A one-dimensional cluster ABC with contact forces

The real line holds one particle A of mass 2, one particle B of mass 5 and one particle C of mass 5. H = Σpᵢ²/2mᵢ + Σgᵢⱼδ(xᵢ − xⱼ) over three pairs (ħ = 1), where g(AB) = 0, g(AC) = −1 and g(BC) = −1. Is ABC stable, and where is the bottom E of its spectrum?

Decimal bounds, including those on the margin of stability, are rounded outwards (lower ones down, upper ones up). Percentages come from the printed bounds.

A pair of reduced mass μ has the cusp exp(−κ|x|), with κ = −μg: κ(AB) = 0 × 10/7 = 0, κ(AC) = 1 × 10/7 = 10/7 and κ(BC) = 1 × 5/2 = 5/2. So AC is bound at −½ × 10/7 × 1 = −5/7 and BC is bound at −½ × 5/2 × 1 = −5/4.

Hall–Post: the internal kinetic energy is the sum of the pairs' relative ones with weights (mᵢ + mⱼ)/12, and each weight divides that pair's energy. That gives E ≥ −(5/7)/(7/12) − (5/4)/(5/6) = −267/98 ≥ −2.7245.

Barta: E is at least the least Hψ/ψ of any positive ψ. The product ψ of the three cusps cancels every δ, and decays in each gap at the rate a = Σκ of the pairs spanning it. With vᵢ = −∂ᵢ ln ψ/mᵢ, the three orderings up to reflection have
ordering | a | v | Hψ/ψ = −Σ½mv² | probability
ABC | 10/7, 55/14 | −5/7, −1/2, 11/14 | −25/49 − 5/8 − 605/392 = −75/28 | 7/22
ACB | 10/7, 5/2 | −5/7, −3/14, 1/2 | −25/49 − 45/392 − 5/8 = −5/4 | 1/2
BAC | 5/2, 55/14 | −1/2, −5/7, 11/14 | −5/8 − 25/49 − 605/392 = −75/28 | 2/11
The least value, in ABC and BAC, proves E ≥ −75/28 ≥ −2.6786. The probabilities go as 1/Πa, and averaging gives E ≤ −55/28 ≤ −1.9642.

The v need not be a gradient. Squaring ∂ᵢ + mᵢvᵢ proves E ≥ −max Σ½mv² whenever the separation speeds of two neighbours, before and after their exchange, add up to at least −2g: 0 for AB, 2 for AC and 2 for BC. The optimum rounds to this, with v reversed and negated in mirror images.
ordering | v | Σ½mv²
ABC | −0.64, −0.43, 0.68 | 2.02785
ACB | −0.94, −0.26, 0.63 | 2.04485
BAC | −0.43, −0.64, 0.68 | 2.02785
In ACB, for instance, AC has 0.68 + 1.32 = 2 with CAB and CB has 0.89 + 1.11 = 2 with ABC. Hence E ≥ −2.04485.

For an upper bound, let the rate in a gap depend freely on the two groups that it separates: a = 1.6 for A–BC, 2.7 for B–AC and 3.7 for C–AB.
ordering | probability | v | Σ½mv² | contacts Σga
ABC | 0.3375 | −0.8, −0.42, 0.74 | 2.450 | −3.7
ACB | 0.4625 | −0.8, −0.22, 0.54 | 1.490 | −1.6 − 2.7 = −4.3
BAC | 0.2000 | −0.54, −0.5, 0.74 | 2.348 | −3.7
The unrounded entries give E ≤ −1.9919, and sums of 3, 8 and 24 such functions give −1.9988, −2.0060 and −2.0073 (0.53 s).

Against E ≤ −2.0073, relative gaps are 36% for Hall–Post, 33% for Barta and 1.4% for the unrounded v, whose bound is −2.0347 (8 ms). Uncertified, the optimum's multipliers (and the trial state) give probability 0.405 (0.442) to ACB, 0.373 (0.356) to ABC and 0.222 (0.202) to BAC, while ⟨δ⟩ is 0.95 (1.03) for AB, 1.52 (1.48) for AC and 2.55 (2.54) for BC.

Thresholds are −5/4 for A + BC, −5/7 for B + AC and 0 for C + AB. So ABC is stable, by at least 0.7573 and at most 0.7847, against A + BC.